Which importance score picks the best cubic operators

Example 1: formyl chloride with the three bonds at C in one plane, in 6-31G

Formyl chloride (CHClO, SMILES O=CCl), with the three bonds at C in one plane. Its nuclei are fixed at these points, in Å:
O −0.036 −0.342 −1.558
C −0.086 0.415 −0.654
Cl 0.061 −0.074 1.006
H −0.228 1.5 −0.724
We keep 18 electrons in 26 localized RHF/6-31G orbitals, and freeze 14 core electrons. Filled in Hartree–Fock: 1 = sp(O), 2 = p(O), 3 = σ(O–C), 4 = π(O–C), 5 = σ(C–Cl), 6 = σ(C–H), 7 = s(Cl), 8 = p(Cl), 9 = p′(Cl). Empty: 10 = σ*(O–C), 11 = π*(O–C), 12 = σ*(C–Cl), 13 = σ*(C–H). Outer (empty, and beyond the valence shells): 14–17 = s, px, py, pz on O; 18–21 = s, px, py, pz on C; 22–25 = s, px, py, pz on Cl; 26 = s on H.

H is the Hamiltonian in these orbitals, defined by its integrals rounded to doubles, and E₀ is its lowest singlet energy, in this finite basis and not the continuum. Energies are in millihartree, measured from the Hartree–Fock energy, rounded to −572.69130 hartree. Hartree–Fock means the solution that our iterations reach, which need not be the lowest. Bounds are proved, rounding errors included, and other numbers are only computed. The bounds are rounded outwards, and the windows between them come from the printed numbers. A solve can stop short of its optimum, usually by under 0.1 millihartree, so two solves of the same program can differ slightly.

A lower bound L comes from a semidefinite program that writes H − L as a sum of squares, plus terms that vanish at this electron number and spin. The P, Q and G conditions supply the squares O†O in which O is a sum of terms a_p a_q (P), of terms a†_p a†_q (Q), or of terms a†_p a_q and a constant (G). The T2′ condition supplies (C + u)†(C + u) + (C + v)(C + v)†, whose three-body parts cancel. Here C is a sum of cubic terms a†_p a_q a_r, and u and v are sums of single annihilators. We use the doublet part of T2′, in which C has spin ½ and is a sum of terms E_pq a_r, where E_pq = a†_p↑ a_q↑ + a†_p↓ a_q↓. The dual program minimizes the energy over one- and two-electron density matrices that give the vanishing terms a zero mean and no allowed square a negative one. No real state need have these relaxed density matrices. A square's mean is a quadratic form in its coefficients, so each condition says that this form's matrix has no negative eigenvalue. To write it, we normal-order the terms with respect to Hartree–Fock, and count distinct products of spin-orbital operators as orthonormal.

An upper bound comes from a trial state, for which we try two or more choices of orbitals and starting point, suggested by a rough solve with T2′, and keep the most promising. Apart from the bound, we compute the state's second-order perturbation correction, from a random sample of its terms if there are too many to sum.

A selected-CI trial state of about 500,000 determinants in localized orbitals gives E₀ ≤ −277.1, and second-order perturbation theory would lower its energy by 3.9. P, Q and G give E₀ ≥ −359.0, so the window between the bounds is 81.9 wide.

The whole T2′ matrix has rows for 26³ = 17576 index triples pqr. It gives E₀ ≥ −283.7, a window of 6.6. We now start from no triples, and add them in batches. In each round every score below proposes the remaining triples that it ranks highest, we solve with each proposal, and we keep the one that gains most. The batches' sizes are drawn at random, first as 2% to 4% of all triples and then as 45% to 90% of those that we have, and rounded to one figure. We stop once we have 97% of the whole matrix's gain, or when the next batch, before rounding, would take us past 70% of its triples. The triples pqr and prq go together, with the larger of their scores. We work out the scores with energies in hartree, and add 10⁻⁷ d_p d_q d_r to break ties. Here d_p is how far the trial state's occupation of p lies from Hartree–Fock's, and Γ_ps,qr = Σ_στ ⟨a†_pσ a†_sτ a_rτ a_qσ⟩ is the two-electron density matrix.
- median change: the median of d_p, d_q and d_r.
- occupied indices: how many of p, q and r are occupied in Hartree–Fock.
- integrals: the sum of (pq|sr)² over s ≠ r.
- amplitudes: the sum over s of the squared first-order amplitude (pq|sr)/(|f_p − f_q| + |f_s − f_r|), with f the diagonal of the spin-averaged Fock matrix, when q and r are occupied and p and s empty or the reverse.
- relaxed Γ: the sum of Γ_ps,qr² over s in the present relaxed density matrices, for p and s different from q and r.
- trial Γ: the sum of Γ_ps,qr² over s in the trial state, for p and s different from q and r.
- weighted eigenvectors: the triple's diagonal element in the whole T2′ matrix at the present relaxed density matrices, times its squared coefficient in the ten lowest eigenvectors, each weighted by the size of its eigenvalue, and averaged over pqr and prq.

In order of the orbitals, d = 0.018, 0.034, 0.021, 0.078, 0.032, 0.028, 0.012, 0.020, 0.013, 0.024, 0.081, 0.049, 0.024, 0.007, 0.007, 0.010, 0.009, 0.003, 0.004, 0.004, 0.004, 0.007, 0.009, 0.009, 0.005, 0.002.

Before trying a change, we find the lowest and the fifth-lowest eigenvalue of the enlarged T2′ matrix at the present relaxed density matrices, in thousandths. A negative eigenvalue is a violation, and any above −0.05 is shown as 0. For each proposal we also give its two highest triples, and its commonest patterns. A pattern such as e†ff says that p is an empty valence orbital and q and r are filled, and o is outer.

Round 1, with a batch of at most 600 triples.
score | highest triples | patterns | lowest eigenvalue | fifth
median change | (11,11,11) (4,11,11) | e†fe 15%, e†eo 14%, f†fe 12% | −5.6 | −2.2
occupied indices | (4,4,4) (2,4,4) | f†ff 100% | −4.9 | −2.0
integrals | (1,11,1) (1,4,1) | f†fo 17%, f†ff 14%, f†fe 11% | −5.9 | −2.8
amplitudes | (11,4,4) (4,11,11) | f†eo 26%, o†ff 24%, e†ff 22% | −11.8 | −5.5
relaxed Γ | (4,11,11) (11,4,4) | e†ff 26%, o†ff 21%, f†eo 19% | −14.4 | −6.4
trial Γ | (11,4,4) (4,11,11) | f†eo 26%, o†ff 22%, e†ff 21% | −12.0 | −4.9
weighted eigenvectors | (4,11,11) (11,4,4) | e†ff 25%, f†ee 16%, f†eo 15% | −19.7 | −12.3
Gains (here and below, from the unrounded bounds), largest first: weighted eigenvectors 13.0, relaxed Γ 11.6, amplitudes 9.7, trial Γ 7.5, integrals 3.8, median change 0.50, occupied indices 0.23.
The best proposal makes 599 triples and gives E₀ ≥ −346.0, a window of 68.9.

Round 2, with a batch of at most 300 triples.
score | highest triples | patterns | lowest eigenvalue | fifth
median change | (10,11,11) (9,11,11) | f†fe 16%, e†fe 16%, e†eo 10% | −3.9 | −1.7
occupied indices | (2,4,4) (5,4,4) | f†ff 100% | −2.9 | −1.6
integrals | (1,11,1) (1,4,1) | f†fo 21%, f†ff 15%, f†fe 12% | −5.0 | −2.2
amplitudes | (23,8,8) (24,9,9) | o†ff 39%, f†eo 31%, f†oo 19% | −3.8 | −2.8
relaxed Γ | (24,9,8) (23,9,8) | o†ff 36%, f†eo 33%, e†ff 15% | −4.8 | −3.4
trial Γ | (24,9,8) (23,9,8) | o†ff 33%, f†eo 32%, f†oo 14% | −3.8 | −2.8
weighted eigenvectors | (9,24,24) (9,22,22) | f†eo 41%, f†ff 13%, f†oo 13% | −8.9 | −4.7
Gains, largest first: weighted eigenvectors 10.5, relaxed Γ 10.3, amplitudes 10.2, trial Γ 8.3, integrals 6.4, median change 2.9, occupied indices 1.7.
The best proposal makes 898 triples and gives E₀ ≥ −335.5, a window of 58.4.

Round 3, with a batch of at most 500 triples.
score | highest triples | patterns | lowest eigenvalue | fifth
median change | (10,11,11) (11,11,9) | e†eo 20%, f†fe 13%, e†fe 11% | −2.6 | −1.8
occupied indices | (2,4,4) (5,4,4) | f†ff 100% | −2.9 | −1.9
integrals | (1,11,1) (1,4,1) | f†fo 24%, o†fo 12%, o†eo 12% | −3.5 | −2.4
amplitudes | (26,6,6) (23,9,8) | o†ff 39%, f†eo 30%, f†oo 21% | −3.8 | −2.9
relaxed Γ | (23,9,8) (22,9,7) | o†ff 40%, f†eo 29%, f†oo 14% | −4.8 | −3.3
trial Γ | (23,9,8) (22,8,7) | o†ff 35%, f†eo 26%, f†oo 13% | −3.9 | −2.7
weighted eigenvectors | (7,23,23) (7,24,24) | f†eo 29%, f†oo 20%, o†ff 13% | −7.4 | −5.0
Gains, largest first: relaxed Γ 13.4, weighted eigenvectors 13.2, amplitudes 12.8, trial Γ 12.2, integrals 9.6, median change 3.1, occupied indices 2.0.
The best proposal makes 1397 triples and gives E₀ ≥ −322.1, a window of 45.0.

Round 4, with a batch of at most 700 triples.
score | highest triples | patterns | lowest eigenvalue | fifth
median change | (10,11,11) (11,11,9) | f†fe 15%, e†eo 14%, o†fe 12% | −3.3 | −2.1
occupied indices | (2,4,4) (5,4,4) | f†ff 91% | −4.3 | −2.9
integrals | (1,11,1) (1,4,1) | f†fo 21%, o†fo 17%, o†oo 13% | −4.1 | −2.8
amplitudes | (2,17,13) (6,20,11) | f†oo 32%, o†ff 31%, f†eo 28% | −2.9 | −1.4
relaxed Γ | (16,4,4) (4,16,16) | o†ff 35%, f†oo 24%, f†eo 19% | −2.5 | −1.8
trial Γ | (1,20,11) (11,16,4) | o†ff 22%, f†eo 21%, f†oo 20% | −2.7 | −1.7
weighted eigenvectors | (2,11,4) (10,11,11) | f†ff 19%, f†fe 19%, f†oo 15% | −7.7 | −4.7
Gains, largest first: integrals 12.4, weighted eigenvectors 11.1, trial Γ 8.9, relaxed Γ 8.4, amplitudes 7.2, occupied indices 4.5, median change 3.9.
The best proposal makes 2096 triples and gives E₀ ≥ −309.6, a window of 32.5.

Round 5, with a batch of at most 1000 triples.
score | highest triples | patterns | lowest eigenvalue | fifth
median change | (10,11,11) (11,11,9) | f†fe 16%, f†ff 14%, o†fe 13% | −3.1 | −2.1
occupied indices | (2,4,4) (5,4,4) | f†ff 59%, f†fe 29% | −4.2 | −2.4
integrals | (3,15,4) (7,22,8) | o†fo 17%, o†oo 14%, f†fo 13% | −3.4 | −2.0
amplitudes | (2,17,13) (6,20,11) | f†oo 33%, o†ff 32%, f†eo 28% | −2.1 | −1.1
relaxed Γ | (15,8,6) (25,9,2) | o†ff 34%, f†oo 29%, f†eo 21% | −2.2 | −1.5
trial Γ | (1,20,11) (18,5,3) | o†ff 24%, f†oo 22%, f†eo 21% | −2.2 | −1.5
weighted eigenvectors | (2,11,4) (10,11,11) | f†oo 21%, f†ff 17%, f†fe 16% | −6.0 | −4.0
Gains, largest first: trial Γ 9.5, weighted eigenvectors 9.2, relaxed Γ 9.1, amplitudes 8.3, integrals 7.9, median change 4.5, occupied indices 4.1.
The best proposal makes 3096 triples and gives E₀ ≥ −300.1, a window of 23.0.

Round 6, with a batch of at most 2000 triples.
score | highest triples | patterns | lowest eigenvalue | fifth
median change | (11,11,9) (11,11,7) | f†fo 17%, o†fe 14%, e†fo 13% | −4.2 | −2.7
occupied indices | (2,4,4) (5,4,4) | f†fo 36%, f†ff 29%, f†fe 23% | −4.6 | −2.6
integrals | (3,15,4) (8,22,7) | o†fo 17%, o†oo 16%, f†fo 11% | −4.2 | −2.9
amplitudes | (23,5,5) (19,5,5) | f†oo 53%, o†ff 25%, f†eo 18% | −1.2 | −0.8
relaxed Γ | (15,8,6) (24,7,2) | f†oo 35%, o†ff 22%, f†eo 12% | −3.4 | −2.1
trial Γ | (5,14,10) (7,24,21) | f†oo 24%, o†ff 16%, f†eo 13% | −3.1 | −1.9
weighted eigenvectors | (2,11,4) (1,9,1) | f†ff 18%, f†fo 14%, f†fe 12% | −6.3 | −4.1
Gains, largest first: integrals 9.4, weighted eigenvectors 9.1, trial Γ 7.3, relaxed Γ 6.9, median change 6.1, occupied indices 4.6, amplitudes 3.0.
The best proposal makes 5096 triples and gives E₀ ≥ −290.8, a window of 13.7.

Round 7, with a batch of at most 3000 triples.
score | highest triples | patterns | lowest eigenvalue | fifth
median change | (16,11,11) (23,11,11) | f†fo 20%, o†fe 14%, e†fo 13% | −2.9 | −1.5
occupied indices | (5,4,4) (2,5,4) | f†fo 52%, f†ff 17%, o†ff 16% | −2.4 | −1.2
integrals | (18,19,1) (19,18,1) | o†fo 19%, o†oo 16%, f†fo 14% | −2.0 | −1.4
amplitudes | (23,5,5) (19,5,5) | f†oo 38%, o†ff 17%, f†eo 12% | −2.7 | −1.5
relaxed Γ | (14,6,5) (24,6,5) | f†oo 34%, o†ff 17%, f†eo 11% | −2.5 | −1.3
trial Γ | (5,14,10) (7,24,21) | f†oo 26%, f†fo 16%, o†ff 15% | −2.1 | −1.3
weighted eigenvectors | (5,4,4) (4,12,5) | f†fo 18%, f†ff 13%, f†oo 13% | −3.4 | −1.9
Gains, largest first: trial Γ 4.9, relaxed Γ 4.8, weighted eigenvectors 4.6, amplitudes 4.3, integrals 4.0, median change 3.8, occupied indices 3.3.
The best proposal makes 8096 triples and gives E₀ ≥ −285.9, a window of 8.8.

So 46% of the triples gain 73.1 of the possible 75.3, or 97%.

Example 2: formyl chloride with its C–H bond stretched to 1.50 Å, in 3-21G

The definitions and methods carry over from above, with every symbol now referring to this example.

Formyl chloride (CHClO, SMILES O=CCl), with its C–H bond stretched from 1.10 to 1.50 Å. Its nuclei are fixed at these points, in Å:
O −0.346 −1.559 0
C 0.411 −0.654 0
Cl −0.094 1.009 0
H 1.908 −0.749 0
We keep 18 electrons in 26 localized RHF/3-21G orbitals, and freeze 14 core electrons. Filled in Hartree–Fock: 1 = sp(O), 2 = p(O), 3 = σ(O–C), 4 = πz(O–C), 5 = σ(C–Cl), 6 = σ(C–H), 7 = s(Cl), 8 = pz(Cl), 9 = p(Cl). Empty: 10 = σ*(O–C), 11 = πz*(O–C), 12 = σ*(C–Cl), 13 = σ*(C–H). Outer (empty, and beyond the valence shells): 14–17 = s, px, py, pz on O; 18–21 = s, px, py, pz on C; 22–25 = s, px, py, pz on Cl; 26 = s on H.

Energies are in millihartree, measured from the Hartree–Fock energy, rounded to −569.88134 hartree.

A selected-CI trial state of about 1 million determinants in localized orbitals gives E₀ ≤ −297.3, and second-order perturbation theory would lower its energy by 2.8. P, Q and G give E₀ ≥ −381.1, so the window between the bounds is 83.8 wide.

The whole T2′ matrix has rows for 26³ = 17576 index triples pqr. It gives E₀ ≥ −303.0, a window of 5.7. We now start from no triples, and add them in batches.
- least change: the least of d_p, d_q and d_r.
- product: d_p d_q d_r.
- occupied annihilators: how many of q and r are occupied in Hartree–Fock.
- exchange: the exchange integral (pq|qp) times d_r.

In order of the orbitals, d = 0.015, 0.039, 0.021, 0.077, 0.036, 0.064, 0.012, 0.019, 0.014, 0.023, 0.081, 0.048, 0.076, 0.004, 0.007, 0.007, 0.006, 0.003, 0.004, 0.004, 0.004, 0.007, 0.009, 0.005, 0.009, 0.001.

Round 1, with a batch of at most 400 triples.
score | highest triples | patterns | lowest eigenvalue | fifth
least change | (11,11,11) (4,11,11) | f†fe 26%, e†fe 22%, f†ff 16% | −16.1 | −12.9
median change | (11,11,11) (4,11,11) | e†fe 17%, f†fe 14% | −13.5 | −4.4
product | (11,11,11) (4,11,11) | f†fe 28%, e†fe 25%, e†ff 13% | −17.0 | −12.3
occupied annihilators | (11,4,4) (4,4,4) | f†ff 54%, e†ff 42% | −10.5 | −2.3
exchange | (3,11,3) (1,11,1) | o†fo 28%, o†eo 22%, f†ff 19% | −4.2 | −1.4
trial Γ | (6,13,13) (13,6,6) | e†ff 27%, o†ff 18%, f†eo 18% | −10.7 | −3.4
weighted eigenvectors | (13,6,6) (6,13,13) | e†ff 31%, f†ee 24%, e†fe 11% | −22.3 | −13.7
Gains (here and below, from the unrounded bounds), largest first: weighted eigenvectors 8.2, trial Γ 4.3, least change 4.0, product 3.6, median change 1.6, occupied annihilators 1.4, exchange 0.46.
The best proposal makes 399 triples and gives E₀ ≥ −372.9, a window of 75.6.

Round 2, with a batch of at most 200 triples.
score | highest triples | patterns | lowest eigenvalue | fifth
least change | (13,11,4) (11,13,13) | f†fe 33%, e†fe 30%, e†ee 17% | −3.6 | −2.0
median change | (12,11,11) (10,11,11) | f†fe 13%, e†eo 13%, f†fo 11% | −4.7 | −1.8
product | (13,11,4) (11,13,13) | f†fe 38%, e†fe 31%, e†ee 12% | −3.8 | −2.5
occupied annihilators | (6,4,4) (12,4,4) | f†ff 69%, e†ff 27% | −2.9 | −1.9
exchange | (3,11,3) (1,11,1) | o†eo 31%, o†fo 29%, f†fe 16% | −7.1 | −3.2
trial Γ | (3,10,10) (25,9,8) | o†ff 31%, f†eo 26%, f†oo 26% | −4.9 | −3.0
weighted eigenvectors | (3,10,10) (8,25,25) | f†eo 29%, f†oo 16%, e†ff 12% | −9.3 | −3.8
Gains, largest first: weighted eigenvectors 5.7, trial Γ 5.1, exchange 2.9, median change 1.6, product 1.5, least change 1.1, occupied annihilators 1.0.
The best proposal makes 599 triples and gives E₀ ≥ −367.2, a window of 69.9.

Round 3, with a batch of at most 300 triples.
score | highest triples | patterns | lowest eigenvalue | fifth
least change | (13,11,4) (11,13,13) | f†fe 33%, e†fe 31%, e†ee 15% | −4.4 | −2.6
median change | (12,11,11) (10,11,11) | f†fe 17%, e†fe 16%, e†eo 11% | −4.7 | −1.9
product | (13,11,4) (11,13,13) | f†fe 37%, e†fe 27%, f†ff 17% | −5.1 | −3.0
occupied annihilators | (6,4,4) (2,4,4) | f†ff 70%, e†ff 24% | −2.8 | −1.8
exchange | (3,11,3) (1,11,1) | o†fo 37%, o†eo 29%, f†ff 14% | −5.7 | −3.8
trial Γ | (25,9,8) (23,9,8) | o†ff 37%, f†eo 31%, f†oo 16% | −4.7 | −2.8
weighted eigenvectors | (9,9,6) (25,8,8) | f†eo 31%, o†ff 19%, f†oo 13% | −8.1 | −4.4
Gains, largest first: weighted eigenvectors 8.2, trial Γ 7.8, exchange 5.4, least change 2.5, product 2.5, median change 2.4, occupied annihilators 1.7.
The best proposal makes 898 triples and gives E₀ ≥ −359.0, a window of 61.7.

Round 4, with a batch of at most 500 triples.
score | highest triples | patterns | lowest eigenvalue | fifth
least change | (11,13,13) (6,4,4) | f†fe 38%, e†fe 24%, f†ff 22% | −4.3 | −3.0
median change | (10,11,11) (11,11,9) | e†eo 21%, f†fe 14%, o†fe 10% | −2.6 | −2.1
product | (11,13,13) (6,4,4) | f†fe 37%, e†fe 21%, f†ff 19% | −3.5 | −2.8
occupied annihilators | (6,4,4) (2,4,4) | f†ff 66%, e†ff 20%, o†ff 14% | −3.1 | −2.1
exchange | (3,11,3) (1,11,1) | o†fo 36%, o†eo 21%, f†ff 15% | −3.9 | −2.9
trial Γ | (25,9,8) (23,9,7) | o†ff 33%, f†eo 30%, f†oo 14% | −4.1 | −2.7
weighted eigenvectors | (7,25,25) (7,23,23) | f†eo 30%, f†oo 16%, f†ff 13% | −7.7 | −5.1
Gains, largest first: weighted eigenvectors 15.4, trial Γ 12.9, exchange 8.0, least change 4.4, median change 3.4, product 3.2, occupied annihilators 3.2.
The best proposal makes 1398 triples and gives E₀ ≥ −343.6, a window of 46.3.

Round 5, with a batch of at most 1000 triples.
score | highest triples | patterns | lowest eigenvalue | fifth
least change | (11,13,13) (4,13,6) | f†fe 37%, f†ff 34%, e†fe 16% | −3.6 | −2.5
median change | (11,25,11) (25,11,11) | e†eo 15%, e†fo 13%, o†fe 13% | −3.9 | −1.8
product | (11,13,13) (4,13,6) | f†fe 26%, f†ff 19%, e†fe 14% | −3.6 | −2.0
occupied annihilators | (2,4,4) (5,4,4) | f†ff 51%, o†ff 36%, e†ff 13% | −2.8 | −1.6
exchange | (3,11,3) (1,11,1) | o†fo 29%, o†eo 17%, f†fo 11% | −3.3 | −2.5
trial Γ | (24,8,5) (16,1,1) | o†ff 30%, f†eo 20%, f†oo 16% | −2.9 | −2.1
weighted eigenvectors | (7,7,1) (1,7,1) | f†eo 17%, f†fe 15%, f†oo 14% | −5.2 | −3.9
Gains, largest first: trial Γ 14.4, weighted eigenvectors 12.2, exchange 8.8, occupied annihilators 5.8, median change 4.6, least change 4.2, product 3.7.
The best proposal makes 2398 triples and gives E₀ ≥ −329.2, a window of 31.9.

Round 6, with a batch of at most 2000 triples.
score | highest triples | patterns | lowest eigenvalue | fifth
least change | (11,13,13) (4,13,6) | f†ff 29%, f†fe 23%, f†fo 11% | −4.1 | −3.2
median change | (11,25,11) (25,11,11) | f†fo 19%, o†fe 15%, e†fo 13% | −3.4 | −2.7
product | (11,13,13) (4,13,6) | f†fe 18%, f†ff 17%, o†fe 11% | −3.8 | −2.8
occupied annihilators | (2,4,4) (5,4,4) | o†ff 30%, f†ff 28%, f†fe 14% | −4.0 | −3.0
exchange | (3,11,3) (1,11,1) | o†fo 19%, f†fo 15%, o†eo 12% | −3.5 | −2.9
trial Γ | (10,9,1) (7,16,12) | f†oo 21%, o†ff 17%, f†eo 14% | −2.9 | −2.1
weighted eigenvectors | (7,7,1) (1,7,1) | f†fo 16%, f†ff 15%, f†fe 12% | −5.8 | −4.7
Gains, largest first: exchange 14.1, weighted eigenvectors 13.3, trial Γ 9.7, occupied annihilators 7.7, median change 7.4, product 6.5, least change 6.4.
The best proposal makes 4397 triples and gives E₀ ≥ −315.1, a window of 17.8.

Round 7, with a batch of at most 3000 triples.
score | highest triples | patterns | lowest eigenvalue | fifth
least change | (11,13,13) (4,13,6) | f†fo 18%, f†ff 14%, f†fe 11% | −2.8 | −1.9
median change | (25,11,11) (23,11,11) | f†fo 19%, e†fo 15%, o†fe 14% | −3.1 | −2.0
product | (11,13,13) (4,13,6) | f†fo 18%, e†fo 15%, o†fe 13% | −3.1 | −2.0
occupied annihilators | (5,4,4) (11,6,2) | f†fo 20%, o†ff 19%, e†fo 16% | −2.6 | −1.9
exchange | (10,19,13) (19,13,10) | f†fo 16%, o†fo 15%, o†fe 12% | −2.3 | −1.6
trial Γ | (10,9,1) (7,16,12) | f†oo 23%, o†ff 15%, f†fo 13% | −2.3 | −1.6
weighted eigenvectors | (5,4,4) (10,12,12) | f†fo 17%, f†oo 12% | −3.5 | −2.7
Gains, largest first: trial Γ 8.7, weighted eigenvectors 8.6, exchange 7.9, occupied annihilators 7.0, median change 6.6, product 6.0, least change 5.1.
The best proposal makes 7397 triples and gives E₀ ≥ −306.4, a window of 9.1.

So 42% of the triples gain 74.7 of the possible 78.1, or 96%.